Envelope bounds from Coulomb and oscillator tangents

(a) A particle in three dimensions has H = −∇² + V with V = r^(3/2) + ln(r + 1) (ħ²/2m = 1). E(n, ℓ) is the level with n radial nodes and angular momentum ℓ. Enclose E(0, 0), E(1, 0) and E(1, 5).
(b) As in (a), with V = r^(3/2) + 2 ln(r + 1).

Bounds are rounded outwards (lower ones down, upper ones up). Percentage gaps come from the rounded numbers as printed.

(a) Here V′ = 3√r/2 + 1/(r + 1), and
  (r²V′)′ = r(r + 2)/(r + 1)² + 15r^(3/2)/4 ≥ 0
  (V′/r)′ = −(2r + 1)/(r²(r + 1)²) − 3/(4r^(3/2)) ≤ 0
So V is convex in −1/r and concave in r². It lies above each tangent A − Z/r, with levels A − Z²/(2n + 2ℓ + 2)², and below each tangent B + ω²r², with levels B + ω(4n + 2ℓ + 3).

E(0, 0). The best Coulomb contact solves r³V′ = 2, near r = 1.00. At r = 1, Z = r²V′ = 2 and A = V + rV′ = 3 + ln 2, so E ≥ 3 + ln 2 − 1² = 2 + ln 2 > 2.69. For the oscillator r³V′ = 9/2 near 1.28. At r = 49/36, ω² = V′/(2r) = 6651/8330 and B = V − rV′/2 = 7987/73440 + ln(85/36), so E ≤ 7987/73440 + ln(85/36) + 3√(6651/8330) < 3.65.

E(1, 0). The best Coulomb contact solves r³V′ = 8, near r = 1.53. At r = 25/16, Z = r²V′ = 464375/83968 and A = V + rV′ = 28825/5248 + ln(41/16), so E ≥ 28825/5248 + ln(41/16) − (464375/335872)² > 4.52. For the oscillator r³V′ = 49/2 near 2.14. At r = 9/4, ω² = V′/(2r) = 133/234 and B = V − rV′/2 = 207/416 + ln(13/4), so E ≤ 207/416 + ln(13/4) + 7√(133/234) < 6.96.

E(1, 5). The best Coulomb contact solves r³V′ = 98, near r = 3.22. At r = 49/16, Z = r²V′ = 3584693/133120 and A = V + rV′ = 117747/8320 + ln(65/16), so E ≥ 117747/8320 + ln(65/16) − (512099/266240)² > 11.85. For the oscillator r³V′ = 289/2 near 3.61. At r = 121/36, ω² = V′/(2r) = 16839/37994 and B = V − rV′/2 = 156695/135648 + ln(157/36), so E ≤ 156695/135648 + ln(157/36) + 17√(16839/37994) < 13.95.

The bounds, and their gap as a share of the state's kinetic energy, are
level | lower | upper | numerical (uncertified) | kinetic energy (uncertified) | gap
E(0, 0) | 2.69 | 3.65 | 3.485 | 1.32 | 73%
E(1, 0) | 4.52 | 6.96 | 6.633 | 2.58 | 95%
E(1, 5) | 11.85 | 13.95 | 13.648 | 5.44 | 39%

(b) Here V′ = 3√r/2 + 2/(r + 1), and
  (r²V′)′ = 2r(r + 2)/(r + 1)² + 15r^(3/2)/4 ≥ 0
  (V′/r)′ = −2(2r + 1)/(r²(r + 1)²) − 3/(4r^(3/2)) ≤ 0
So V is convex in −1/r and concave in r².

E(0, 0). The best Coulomb contact solves r³V′ = 2, near r = 0.930. At r = 1, Z = r²V′ = 5/2 and A = V + rV′ = 7/2 + 2 ln 2, so E ≥ 7/2 + 2 ln 2 − (5/4)² = 31/16 + 2 ln 2 > 3.32. For the oscillator r³V′ = 9/2 near 1.21. At r = 81/64, ω² = V′/(2r) = 11926/11745 and B = V − rV′/2 = 2 ln(145/64) − 60183/296960, so E ≤ 2 ln(145/64) − 60183/296960 + 3√(11926/11745) < 4.46.

E(1, 0). The best Coulomb contact solves r³V′ = 8, near r = 1.45. At r = 25/16, Z = r²V′ = 544375/83968 and A = V + rV′ = 32025/5248 + 2 ln(41/16), so E ≥ 32025/5248 + 2 ln(41/16) − (544375/335872)² > 5.35. For the oscillator r³V′ = 49/2 near 2.06. At r = 9/4, ω² = V′/(2r) = 149/234 and B = V − rV′/2 = 63/416 + 2 ln(13/4), so E ≤ 63/416 + 2 ln(13/4) + 7√(149/234) < 8.10.

E(1, 5). The best Coulomb contact solves r³V′ = 98, near r = 3.15. At r = 49/16, Z = r²V′ = 3892021/133120 and A = V + rV′ = 124019/8320 + 2 ln(65/16), so E ≥ 124019/8320 + 2 ln(65/16) − (556003/266240)² > 13.34. For the oscillator r³V′ = 289/2 near 3.54. At r = 121/36, ω² = V′/(2r) = 18135/37994 and B = V − rV′/2 = 104423/135648 + 2 ln(157/36), so E ≤ 104423/135648 + 2 ln(157/36) + 17√(18135/37994) < 15.47.

The bounds, and their gap as a share of the state's kinetic energy, are
level | lower | upper | numerical (uncertified) | kinetic energy (uncertified) | gap
E(0, 0) | 3.32 | 4.46 | 4.230 | 1.48 | 77%
E(1, 0) | 5.35 | 8.10 | 7.659 | 2.76 | 99.6%
E(1, 5) | 13.34 | 15.47 | 15.110 | 5.66 | 38%